Certified bond orders and spin densities of a seven-site cluster with 15 bonds in the Hubbard model

The seven sites have one orbital each, and the 15 bonds are 1–2–3–4–5, 1–4, 1–6, 1–7, 2–4, 2–5, 2–6, 2–7, 3–6, 3–7, 4–6 and 4–7. The Hamiltonian is H = −t Σ hᵢⱼ + U Σ nᵢ↑nᵢ↓, where hᵢⱼ = Σσ (c†ᵢσ cⱼσ + h.c.) hops along a bond. Here t = −1 and U = 8, so energies are in units of |t|.

Consider the lowest state of this finite lattice model with seven electrons and total spin S = Sᶻ = 1/2, or the equal mixture if there are several. We bound its expectation values of 12 local operators X, such as h₂₄, Sᶻ₂, n₂↑n₂↓ and S₁·S₆. A bond's order is ⟨hᵢⱼ⟩/2.

Bounds are rounded outwards (lower ones down, upper ones up, after a tiny safety margin that can shift even round values). Ratios and percentages come from the printed numbers.

The one-electron levels are −2 (twice), −1, 0 (twice), 0.438 and 4.562, so seven free electrons leave an open shell, with one in the two orbitals at 0. A Lanczos vector of spin 1/2 over 1225 determinants shows that the lowest doublet has ⟨H⟩ ≤ −2.9822, against −2.4536 for the best determinant found, a correlation energy of 0.5286. So that doublet's ⟨X⟩ lies between the least and greatest values over all moments that obey its ceiling on ⟨H⟩, make ⟨A†B⟩ a positive semidefinite matrix, and have ⟨A†Z⟩ = 0 for Z = Σnᵢ − 7 and the total Sᶻ − 1/2 and S⁺. They are also invariant under the 16 permutations of the sites that preserve H. A and B run over 1, cᵢσ, nᵢ, nᵢ↑nᵢ↓, cᵢ↑cᵢ↓ and the spins Sᵢ and the families below, together with adjoints, spin-rotated images and i ↔ j.

level | added | moments | ⟨H⟩ ≥ | room under the ceiling | room/correlation energy | seconds for all X
1 | nᵢ↓cᵢ↑ on the 7 sites | 108 | −4.5976 | 1.6154 | 306% | 1.9
2 | Sᶻᵢcⱼ↑ + S⁻ᵢcⱼ↓ on the 15 bonds; Sᶻᵢcₖ↑ + S⁻ᵢcₖ↓ on the 6 pairs i, k two bonds apart | 383 | −3.1396 | 0.1574 | 30% | 12
3 | S⁺ᵢcⱼ↓ on the 15 bonds; c†c and cc on all 21 pairs (the D, Q and G conditions); nᵢcⱼ↑ on the 15 bonds; Sᵢ×Sⱼ on the 15 bonds | 930 | −3.0755 | 0.0933 | 18% | 340
4 | stationarity conditions, ⟨[H, A†B]⟩ = 0, true of any eigenstate, for A and B of the form cᵢ↑ or nᵢ↓cᵢ↑ | 936 | −3.0677 | 0.0855 | 16% | 240

Each end of each interval on ⟨X⟩ has its own verified certificate.

X | level 1 | level 2 | level 3 | level 4 | symmetry-averaged trial state
h₁₂ | [−0.70, −0.02] | [−0.45, −0.16] | [−0.406, −0.185] | [−0.380, −0.209] | −0.223
h₁₆ | [−0.95, 0.17] | [−0.70, −0.25] | [−0.655, −0.281] | [−0.586, −0.319] | −0.570
h₂₄ | [−1.58, 0.98] | [−0.60, 0.13] | [−0.457, 0.062] | [−0.401, 0.025] | −0.074
h₂₅ | [−1.28, 0.39] | [−0.91, −0.30] | [−0.830, −0.365] | [−0.716, −0.439] | −0.651
h₂₄ − h₂₅ | [−1.47, 1.65] | [−0.12, 0.86] | [0.044, 0.779] | [0.123, 0.658] | 0.577
Sᶻ₁ | [−0.11, 0.30] | [−0.07, 0.21] | [−0.023, 0.179] | [−0.020, 0.178] | 0.007
Sᶻ₂ | [−0.25, 0.36] | [−0.16, 0.35] | [−0.153, 0.320] | [−0.151, 0.315] | 0.312
Sᶻ₅ | [−0.26, 0.51] | [−0.17, 0.44] | [−0.159, 0.379] | [−0.154, 0.372] | −0.151
n₁↑n₁↓ | [−0.001, 0.148] | [0.022, 0.085] | [0.0279, 0.0754] | [0.0370, 0.0623] | 0.0545
n₂↑n₂↓ | [−0.01, 0.27] | [0.007, 0.094] | [0.011, 0.075] | [0.022, 0.062] | 0.025
S₁·S₆ | [−0.75, 0.44] | [−0.46, 0.00] | [−0.445, −0.064] | [−0.437, −0.070] | −0.434
S₂·S₄ | [−0.75, 0.75] | [−0.37, 0.23] | [−0.202, 0.221] | [−0.186, 0.211] | 0.208

Level 3 proves that ⟨h₂₄⟩ > ⟨h₂₅⟩. No level proves that the spin density on site 5 is negative, as in the trial state. Subtracting level 4's intervals of h₂₄ and h₂₅ would give [0.038, 0.741], 1.31 times as wide as bounding the difference itself. Stationarity narrows the intervals by 1% for Sᶻ₂ up to 47% for n₁↑n₁↓.

A worse trial state raises the ceiling. At level 3 the interval for h₂₅ then grows like this:

ceiling raised by | room | interval | width/√room
0 | 0.0933 | [−0.830, −0.365] | 1.5
0.09 | 0.1833 | [−0.909, −0.261] | 1.5
0.3 | 0.3933 | [−1.027, −0.093] | 1.5
1 | 1.0933 | [−1.228, 0.215] | 1.4

From the first row to the third, the width goes as the room to the power 0.48, near the ½ expected if the least energy at fixed ⟨X⟩ is quadratic in ⟨X⟩.